Resonant atoms and molecules on the two-sublattice bcc lattice at filling 1

Each site of the infinite two-sublattice bcc lattice (A sites at the corners of cubes and B sites at their centres) holds any number of atoms a and molecules b, with n = n_a + 2n_b. An A site (1/2 of all) has 8 neighbours, and a B site has 8 neighbours.
H = −Σ_⟨ij⟩ K_ij + Σ u_i, with K_ij = a_i†a_j + ½b_i†b_j + h.c. and u = 8n(n − 1) + 16n_b − 4(b†a² + h.c.), to which B sites add 16n.
Bound e, the lowest energy per site at mean density ⟨n⟩ = 1.

Bounds and percentage ranges are rounded outwards (lower ends down, upper ends up). Gaps and other percentages come from the printed numbers.

Anderson's bound writes H as a sum of overlapping cluster Hamiltonians h, each at least its lowest level. A chemical potential handles the density: replacing u by v = u − 6n shifts e by −6. Each h conserves N = Σ n, so small N can be diagonalized (levels at or near the minimum are rounded down, to certified floors). For the tail of large N, h is bounded by a sum of one-site floors, since ±K_ij ≤ n_i + n_j, and b†a² + h.c. ≤ 4n_b + ¼n_a(n_a − 1) gives u ≥ −7n + 7n² before the shift on B.
A bond, from A to B, has h = −K₁₂ + (1/8)v₁ + (1/8)v₂. On |0, b⟩, |0, a²⟩, |b, 0⟩, |a, a⟩, |a², 0⟩ it is [13/2, −½√2, −1/2, 0, 0; −½√2, 9/2, 0, −√2, 0; −1/2, 0, 5/2, 0, −½√2; 0, −√2, 0, 1/2, −√2; 0, 0, −½√2, −√2, 1/2]. For N = 0…3 the lowest levels are 0, −1.164, −1.168, −0.307. For whole n the floor is 0.875n² − 2.625n ≥ 2n − 6 on A and 0.875n² − 0.625n ≥ 2n − 1.75 on B, so h ≥ 2N − 7.75, which is at least 0.25 from N = 4 on. So e ≥ 6 + 4 × (−1.168) ≥ 1.328.

For the star of bonds around an A site, let h be u − 10.26n at the centre, plus the mean of u − 10.26n − 8K over its 8 neighbours. For N = 0…9 the lowest levels are 0, −10.946, −12.906, −14.026, −14.705, −15.064, −15.1548, −15, −14.609, −13.98, and none is below −13.109 from there to N = 16. For whole n the floor is 7n² − 25.26n ≥ 1.4n − 25.32 on the centre and 0.875n² − 1.1575n ≥ 1.4n − 1.6825 on each of 8 tips, so h ≥ 1.4N − 38.78, which is at least −14.98 from N = 17 on. The stars add up to H with u replaced by u − 10.26n, so e ≥ 10.26 + 1/2 × (−15.1548) ≥ 2.682.

Trial states bound e from above. The best Gutzwiller product of one-site states that was found has probabilities P(0), P(1), … ≈ 0.047, 0.519, 0.390, 0.043, 0.001, <0.001, … with |⟨a⟩| = 1.01 and |⟨b⟩| = 0.08 on A, and 0.500, 0.435, 0.062, 0.003, <0.001, … with |⟨a⟩| = 0.72 and |⟨b⟩| = 0.03 on B. From its unrounded amplitudes, on-site energy 8.871 and hopping −5.832 give e ≤ 3.039. Products of clusters of 2 sites, holding 1/8 of the bonds, give 3.029. Those of 3 sites, holding 1/6 of the bonds, give 3.025.

In the table, a cluster's bonds first have equal weights within a class, each with its share of its ends. Then each u, n and bond gets its own weight. The chemical potential is optimized for every entry. Sectors up to the listed N are certified one by one, on symmetric states, which hold the lowest level by Perron–Frobenius. An asterisk means that the tail's floor is reached, so a higher N could do better. Gaps from the reweighted bounds to 3.025 are relative to T = 5.84, the size of the hopping energy in the cluster product.
clusters | sites | N ≤ | states in the largest sector | e ≥ (equal) | e ≥ (reweighted) | gap | seconds
bonds | 2 | 18 | 385 | 1.328 | 1.328 | 29% | 0.3
pairs of adjacent bonds | 3, 3 | 7 | 101 | 2.066 | 2.120 | 15% | 0.5
4-rings | 4, 4, 4 | 8 | 338 | 2.203 | 2.203 | 14% | 0.8
stars | 9, 9 | 17 | 29026 | 1.390* | 2.682* | 5.9% | 22

For the stars, leaving the weights of n, of u or of the bonds unoptimized gives 2.349, 2.236 or 2.203. With all weights free, also making equivalent sites agree on every P(n) up to n = 4 adds nothing visible. Thus 2.682 ≤ e ≤ 3.025, and the Gutzwiller bound is too high by 0.23% to 6.2% of T.

With the hopping scaled by s, using reweighted 4-rings:
s | e ≥ | Gutzwiller e ≤
1/4 | 6.395 | 6.693
1/2 | 5.159 | 5.677
3/4 | 3.740 | 4.434
5/4 | 0.580 | 1.528
3/2 | −1.108 | −0.070
2 | −4.626 | −3.455
As e is concave in s, the true hopping energy at s = 1 is at least (−4.626 − 3.025)/1 = −7.651 and at most (3.025 − 6.395)/0.75 < −4.493.